Contact forces on a line: energy bounds for AAABC with masses 6 : 1 : 1

Particles on a continuous line, at zero total momentum, have H = Σpᵢ²/2mᵢ − Σgᵢⱼ δ(xᵢ − xⱼ), with ħ = 1, masses m_A = 6, m_B = 1 and m_C = 1, and couplings g_AA = 1, g_AB = 3, g_AC = 3 and g_BC = −1. Like particles are bosons. Bound the bottom E of the spectrum of AAABC, and test its stability.

Bounds given as decimals are rounded outwards (lower ones down, upper ones up), and decimal values of ε down. Percentages come from the printed numbers.

Pairs. If the kinetic energy is shared out as Σaᵢⱼpᵢⱼ², with pᵢⱼ conjugate to xᵢ − xⱼ, each attractive pair contributes at least −g²/4a. With μ the reduced mass, the naive a = 1/(8μ) drops the pairs' overall motion, and Hall and Post's a = (mᵢ + mⱼ)/(2μΣm) does not. Their optimized version also mixes spectators' momenta into each pᵢⱼ (particles are numbered alphabetically). Percentages are gaps to the best upper bound, relative to its size.
The attractive pairs AA, AB and AC get a = (1/24, 7/48, 7/48) and E ≥ 3 × (−6) + 3 × (−108/7) + 3 × (−108/7) = −774/7 (124%), or a = (1/10, 49/240, 49/240) and E ≥ 3 × (−5/2) + 3 × (−540/49) + 3 × (−540/49) = −7215/98 (49%). With p₁₂ = (p₁ − p₂)/2, p₁₄ = (p₁ − p₄)/2 + (7/30)(p₂ + p₃) + (3/10)p₅ and p₁₅ = (p₁ − p₅)/2 + (7/30)(p₂ + p₃) + (3/10)p₄, the shares can be a = (0.061865, 0.25969, 0.25969), rounded down, and E ≥ −64.11 (30%).

Orderings. Cut space into the orderings of the particles, and split each contact's g into shares y and y′ for the two orderings that meet there. In one ordering, give the particles numbers u that step up by y from left to right. Completing the squares |∂ᵢΨ + 2mᵢuᵢΨ|², with Σmu shifted to 0, absorbs those shares and leaves the energy ε = −2[Σmu² − (Σmu)²/Σm], so E ≥ min ε. One choice is y = g/2. Another is Barta's, 2mᵢuᵢ = −∂ᵢ ln ψ for ψ = exp(−Σκᵢⱼ|xᵢ − xⱼ|) with κ = μg, and then ε is ψ's local energy. Mirror images are counted together.
Here κ = 3 (AA), 18/7 (AB), 18/7 (AC) and −1/2 (BC).
ordering | ε for y = g/2 | 2mu from ψ | its ε
AAABC | −691/40 | −78/7, −36/7, 6/7, 115/14, 101/14 | −72.38
AAACB | −691/40 | −78/7, −36/7, 6/7, 115/14, 101/14 | −72.38
AABAC | −1119/10 | −78/7, −36/7, 43/14, 6, 101/14 | −46.30
AABCA | −2539/40 | −78/7, −36/7, 43/14, 29/14, 78/7 | −29.77
AACAB | −1119/10 | −78/7, −36/7, 43/14, 6, 101/14 | −46.30
AACBA | −2539/40 | −78/7, −36/7, 43/14, 29/14, 78/7 | −29.77
ABAAC | −4099/40 | −78/7, −29/14, 0, 6, 101/14 | −41.52
ABACA | −225 | −78/7, −29/14, 0, 29/14, 78/7 | −24.99
ACAAB | −4099/40 | −78/7, −29/14, 0, 6, 101/14 | −41.52
BAAAC | −22 | −101/14, −6, 0, 6, 101/14 | −58.05
Halving is limited by ABACA, where u = (0, 3/2, 3, 9/2, 6) and E ≥ −2[585/2 − 60²/20] = −225 (355%). Barta's choice is limited by AAABC, and gives E ≥ −72.38 (46%).

Best shares. Maximizing min ε, with y + y′ ≥ g at each contact, is a convex problem, whose solution is rounded here. The last column compares its multipliers with the orderings' probabilities in the best one-term trial state, each rounded so that they add up to 1.
ordering | y | ε | probability
AAABC | 0.5, 0.5, 3.25, −0.5 | −50.35 | 0.127 / 0.105
AAACB | 0.5, 0.5, 3.25, −0.5 | −50.35 | 0.127 / 0.105
AABAC | 0.5, 1.69, −0.25, 2.41 | −50.75 | 0.094 / 0.098
AABCA | 0.5, 1.99, −0.5, 0.59 | −50.49 | 0.036 / 0.049
AACAB | 0.5, 1.69, −0.25, 2.41 | −50.75 | 0.094 / 0.098
AACBA | 0.5, 1.99, −0.5, 0.59 | −50.49 | 0.036 / 0.049
ABAAC | 0.17, 1.31, 0.5, 2.62 | −50.53 | 0.104 / 0.111
ABACA | 0.38, 1.01, 1.01, 0.38 | −50.46 | 0.041 / 0.056
ACAAB | 0.17, 1.31, 0.5, 2.62 | −50.53 | 0.103 / 0.111
BAAAC | 2.83, 0.5, 0.5, 2.83 | −50.36 | 0.238 / 0.218
So E ≥ −50.75, and with six decimals in y, E ≥ −50.48 (2.0%, 0.1 s).

Upper bounds. The state exp(−Σ c × gap between neighbours) is continuous if each rate c depends only on the two groups that the gap separates, and an ordering then has weight Π1/c, as does its mirror image.
Barta's ψ has c = 78/7 (A|AABC), 101/14 (B|AAAC), 101/14 (C|AAAB), 114/7 (AA|ABC), 185/14 (AB|AAC), 185/14 (AC|AAB) and 108/7 (BC|AAA), and the weighted mean of its unrounded ε gives E ≤ −47.94. Rates (13, 6.6, 6.6, 17, 15, 15, 14) give −49.16, and a sum of six such terms gives −49.47 (3.5 s).

Result. The same method bounds the fragments, whose energies are the break-up thresholds. For the whole cluster, −50.48 ≤ E ≤ −49.47. The thresholds obey E(AAAB) ≥ −29.01, E(AAAC) ≥ −29.01, E(AABC) ≥ −23.28 and E(AAB) + E(AC) ≥ −17.00, and the rest are no lower than the last, so AAABC is stable by at least 20.